Glauber dynamics of the Ising model with mixed couplings in a field on the square lattice with diagonals

Every site of the square lattice with diagonals (each site has 4 axial bonds and 4 diagonal bonds) has a spin + or −. A configuration's weight has a factor 4/3 per axial bond with equal spins, 3/4 per diagonal bond with equal spins and 3 per +. At rate 1 each site is redrawn given the rest. Bound the generator's least nonzero decay rate Δ, for all large periodic systems whose sides are multiples of 6 cells.

All bounds and ranges are rounded outwards (lower limits down, upper ones up). The percentage width comes from the printed bounds.

Dobrushin's bound. A one-site difference between two coupled copies heals at rate 1. It spreads to a neighbour no faster than its influence, the total variation by which it changes that neighbour's law. So Δ ≥ 1 − Σ influence. Throughout, outside neighbours are treated as independent, even if shared or adjacent, which only adds cases. A site's law, as one neighbour (the partner) changes, with one row for each value of its odds:
other neighbours | odds +:− without the partner | P(+) if the partner is +, − | influence (decimals rounded up)
axial bond:
axial +++, diagonal ++++ | 9:4 | 3/4, 27/43 | 21/172
axial +++, diagonal +++− | 4:1 | 16/19, 3/4 | 7/76
axial +++, diagonal ++−− | 64:9 | 256/283, 16/19 | 336/5377
axial +++, diagonal +−−− | 1024:81 | 4096/4339, 256/283 | 0.0395
axial +++, diagonal −−−− | 16384:729 | 65536/67723, 4096/4339 | 0.0238
axial ++−, diagonal ++++ | 81:64 | 27/43, 243/499 | 0.1410
axial +−−, diagonal ++++ | 729:1024 | 243/499, 2187/6283 | 0.1389
axial −−−, diagonal ++++ | 6561:16384 | 2187/6283, 19683/85219 | 0.1172
diagonal bond:
axial ++++, diagonal +++ | 4:1 | 3/4, 16/19 | 7/76
axial ++++, diagonal ++− | 64:9 | 16/19, 256/283 | 336/5377
axial ++++, diagonal +−− | 1024:81 | 256/283, 4096/4339 | 0.0395
axial ++++, diagonal −−− | 16384:729 | 4096/4339, 65536/67723 | 0.0238
axial +++−, diagonal +++ | 9:4 | 27/43, 3/4 | 21/172
axial ++−−, diagonal +++ | 81:64 | 243/499, 27/43 | 0.1410
axial +−−−, diagonal +++ | 729:1024 | 2187/6283, 243/499 | 0.1389
axial −−−−, diagonal +++ | 6561:16384 | 19683/85219, 2187/6283 | 0.1172
With the largest influences rounded up, 1 − (4·0.141 + 4·0.141) is about −0.13, so it fails.

Pairs. Minus the generator is a sum H of projectors hₓ = 1 − (conditional average over site x), which commute unless adjacent, so H² ≥ H + Σ{h,h′} over bonds. Also {h,h′} ≥ −c(h + h′), with c the two sites' maximal correlation given the rest. The largest distinct values:
bond | their odds without each other | joint weights | c²
axial | 81:64, 81:64 | [[6561,3888], [3888,4096]] | 0.01986
diagonal | 81:64, 81:64 | [[6561,6912], [6912,4096]] | 0.01986
So the largest c on each bond equals the largest influence, and this gains nothing on Dobrushin.

The coefficient of h may depend on the other sites, which h leaves alone. An exact check shows {h,h′} + ah + a′h′ ≥ 0 with these a, listed by the site's odds without its partner, for partner +, −:
axial bond: 9:4 → 0.165, 0.059; 64:9 → 0.131, 0.008; 1024:81 → 0.139, −0.01; 16384:729 → 0.024, 0.033; 81:64 → 0.179, 0.101; 729:1024 → 0.19, 0.143; 6561:16384 → 0.204, 0.179; 4:1 → 0.151, 0.027
diagonal bond: 4:1 → 0.072, 0.193; 64:9 → 0.05, 0.176; 1024:81 → 0.035, 0.124; 16384:729 → 0.018, 0.213; 9:4 → 0.088, 0.21; 81:64 → 0.091, 0.207; 729:1024 → 0.078, 0.181; 6561:16384 → 0.058, 0.139
Over its bonds, a site's a add up, for example, to 4·0.165 + 4·0.072 = 0.948 amid axial ++++, diagonal ++++; 0.059 + 3·0.179 + 4·0.088 = 0.948 amid axial +++−, diagonal ++++; 3·0.165 + 0.027 + 3·0.072 + 0.21 = 0.948 amid axial +++−, diagonal +++−; 2·0.101 + 2·0.19 + 4·0.091 = 0.946 amid axial ++−−, diagonal ++++; 2·0.059 + 2·0.179 + 3·0.088 + 0.207 = 0.947 amid axial ++−−, diagonal +++−; 3·0.059 + 0.179 + 2·0.088 + 2·0.207 = 0.946 amid axial +−−−, diagonal ++−−; 4·0.059 + 0.088 + 3·0.207 = 0.945 amid axial −−−−, diagonal +−−−. The largest possible sum is 0.948, so Δ ≥ 0.052.

Clusters. A semidefinite program shares the products in H² among the bonds and the connected sets of k sites, so that each set's Σb{h,h′} + Σah is ≥ 0 for every boundary. Then Δ ≥ 1 − Σa, summed over the sets that contain a site.
k | shapes | boundary cases | Δ ≥ (each a constant) | Δ ≥ (each a depends on the neighbours) | unknowns in the latter | seconds
2 | 2 | 72 | fails (≈ −0.13) | 0.0569 | 32 | 0.05
3 | 4 | 1220 | 0.366 | 0.439 | 224 | 3
Without the positive products of non-neighbours, k = 3 gives 0.439.

Upper bound. Δ ≤ ⟨H²⟩/⟨H⟩ for any test function. Take Σεₓuₓ, with u = 1, −1 on +, − and ε having phases in multiples of π/3 whose differences have mean cosine 0 on axial bonds and −1 on diagonal bonds (averaging over the pattern's symmetric images gives every such bond that mean). With dₓ = hₓuₓ, the ratio is 1 + 2Σ_bonds Re(ε*ε′)⟨dd′⟩/Σ_sites |ε|²⟨d²⟩. Each average lies between its extremes over all boundary conditions of a surrounding patch:
patch | ⟨d²⟩ | ⟨dd′⟩ axial | ⟨dd′⟩ diagonal | Δ ≤
14 sites (0.07 s) | 0.486 to 0.864 | −0.103 to −0.05 | 0.0422 to 0.0964 | 0.805
20 sites (1 s) | 0.603 to 0.83 | −0.0948 to −0.0565 | 0.0478 to 0.0915 | 0.770
Per cell, the last is 1 + (−4·0.0478)/(0.83). So 0.439 ≤ Δ ≤ 0.770, a width of 43% of the upper bound.